Weighted clusters for the SU(4) Heisenberg model on a 3/8-depleted face-centred cubic lattice, J = (0.8, 1, 0.5, 0.4)

SU(4) spins, each with four colours, sit on an infinite face-centred cubic lattice with 3/8 of its sites removed. Its 3D cell has five sites (A1, A2, B1, B2, C), and B2(0,0,−1) is B2 shifted by (0,0,−1) cells. Each cell's 16 bonds form four symmetry classes:
class 1, J₁ = 0.8: A1–B2, A1–B2(0,0,−1), A2–B1, A2–B1(0,0,1) (making chains)
class 2, J₂ = 1: A1–A2, A1–A2(1,0,0), A1–A2(0,0,−1), A1–A2(1,0,−1) (making sheets)
class 3, J₃ = 0.5: A1–B1, A1–B1(1,0,0), A2–B2, A2–B2(−1,0,0) (making chains)
class 4, J₄ = 0.4: B1–C, B1–C(1,0,0), B2–C(0,1,0), B2–C(1,1,0) (making one-dimensional strands)
H = Σ J Pᵢⱼ counts each bond once. Pᵢⱼ swaps two sites' colours. Bound the ground-state energy per site, e.

Bounds are rounded outwards (lower ones down, upper ones up). Gaps and percentages come from the printed numbers.

Let p₁, p₂, p₃, p₄ be the means of ⟨P⟩ over each class. Then e = 0.64 p₁ + 0.8 p₂ + 0.4 p₃ + 0.32 p₄. The contents of Young diagrams with at most four rows show 4p₄ ≥ −3 on a four-arm star (C, B1, B1(−1,0,0), B2(0,−1,0), B2(−1,−1,0)), 2p₁ + 4p₂ ≥ −3 on a six-arm star (A1, A2, B2, A2(1,0,0), A2(0,0,−1), B2(0,0,−1), A2(1,0,−1)), 2p₁ + 2p₃ + 2p₄ ≥ −3 on a six-arm star (B1, A1, A2, C, A1(−1,0,0), A2(0,0,−1), C(1,0,0)) and 2p₁ + 4p₂ + 2p₃ ≥ −3 on an eight-arm star. Multiplying by 0.02, 0.12, 0.12 and 0.08 and summing gives e ≥ −1.0200.

Any state bounds e from above. These repeat a unit along the given cell vectors, perhaps with commuting or disjoint gates on top, so that interval arithmetic can evaluate them on the infinite lattice.
optimized unit | repeated by | e ≤
five unentangled spins | (1,0,0) (0,1,0) (0,0,1) | 10⁻⁶
two 8-site and one 4-site cluster | (2,0,−2) (1,0,1) (1,−1,0) | −0.4073
two 8-site and one 4-site cluster joined by nine 2-site gates | (2,0,−2) (1,0,1) (1,−1,0) | −0.4207

For Anderson's cluster bound, spread one cell's total couplings, 3.2 for p₁, 4 for p₂, 2 for p₃ and 1.6 for p₄, over the matching terms in a cluster, to make an operator W. Averaged over its symmetry copies, ⟨W⟩ = 5e in the ground state, so e ≥ λ/5 for its lowest eigenvalue λ. The weights can be tuned, and other terms added with weights that cancel over equivalent places, since neither changes that average. These are four of 28 clusters tried with tuned weights, each the best trade-off of bound and simplicity in its size range, except III, picked as a weaker contrast:
I, a class-3 bond with four of its ten neighbours: A1, B1, A1(−1,0,0), C(1,0,0), A2, A2(0,0,−1)
II, B1 with its six neighbours and one further site: B1, A2(0,0,−1), A1, A1(−1,0,0), A2, C, C(1,0,0), B1(0,0,−1)
III, A1 with six of its eight neighbours and one further site: A1, B1, B1(1,0,0), C(1,0,0), A2, A2(1,0,0), A2(0,0,−1), A2(1,0,−1)
IV, A1 with its eight neighbours and one further site: A1, B1, B1(1,0,0), C(1,0,0), B2, B2(0,0,−1), A2, A2(1,0,0), A2(0,0,−1), A2(1,0,−1)

The table has certified lower bounds on e, with the number of free weights in brackets. The gap is from a row's best bound to the best trial state's energy, relative to 0.9607, that state's depth below the infinite-temperature energy 0.54.
cluster | sites | bonds by class | equal weights | tuned weights | added pair terms | added three-site terms | gap | seconds
I | 6 | 2+4+2+1 | −1.2561 | −1.2561 (2) | none free | −1.2561 (4) | 87% | 0.3
II | 8 | 3+4+2+2 | −1.1734 | −1.1203 (3) | −1.1174 (4) | −1.1172 (10) | 72% | 0.8
III | 8 | 4+4+2+2 | −1.4168 | none free | none free | none free | 104% | 0.1
IV | 10 | 6+4+6+2 | −1.1777 | −0.9686 (2) | none free | not run | 57% | 5
On IV, tuned weights close 28% of the gap from −1.1777 and added pair terms none. The 6 sites of I beat the 8 of III by 0.1607.

Number the sites of IV from 1 to 10. Each row's terms share its weight evenly.
for | terms | equal weight | mean in a ground state of that W | tuned weight
p₁ | 1–5, 1–6 | 16/15 | −0.242 | 2.36
p₁ | 2–7, 2–9, 3–8, 3–10 | 32/15 | −0.692 | 0.84
p₂ | 1–7, 1–8, 1–9, 1–10 | 4 | −0.529 | 4
p₃ | 1–2, 1–3 | 2/3 | −0.021 | 1.96
p₃ | 5–7, 5–8, 6–9, 6–10 | 4/3 | −0.557 | 0.04
p₄ | 2–4, 3–4 | 1.6 | −0.801 | 1.6
Equal weights let p₁ be −0.692 on 2–7 but −0.242 on the equivalent 1–5. Tuning gives these two terms the weights 0.21 and 1.2, and both means become −0.655 in a mixture of the tuned W's lowest states. For the Young diagrams [3,3,2,2], [4,2,2,2], [3,3,3,1], [4,3,2,1], [5,2,2,1], W's lowest levels are −4.8452, −4.8406, −4.7619, −4.7434, −4.6807, and no other sector goes below the least of them. With these rounded weights, interval Cholesky factorization proves W ≥ −4.8452, so e ≥ −0.9691. The table's −0.9686 comes from a separate certificate, with the weights tuned to seven decimals.

The best lower bound is the table's entry for IV with tuned weights, whose certificate isn't printed. So −0.9686 ≤ e ≤ −0.4207, which is 0.4207 to 0.9686 below the unentangled state's 0.
uncertified mean | optimum of cluster IV | best trial state | difference × coefficient in e
p₁ | −0.6550 | −0.2758 | 0.2427
p₂ | −0.3381 | −0.1650 | 0.1385
p₃ | −0.0642 | −0.0774 | −0.0053
p₄ | −0.7913 | −0.2538 | 0.1720
The last column adds up to 0.5479, which is cluster IV's gap.

Retuning cluster II, without added terms, at other values of J₃ gives these bounds, beside its uncertified means:
J₃ | e ≥ | p₁ | p₂ | p₃ | p₄
−0.1 | −1.1506 | −0.33 | −0.80 | 0.49 | −0.83
0.1 | −1.0728 | −0.33 | −0.79 | 0.47 | −0.85
0.3 | −1.0456 | −0.69 | −0.50 | −0.42 | −0.33
0.7 | −1.2511 | −0.49 | −0.50 | −0.94 | −0.03
0.9 | −1.4055 | −0.48 | −0.50 | −0.97 | −0.001
1.3 | −1.7189 | −0.48 | −0.50 | −0.98 | 0.04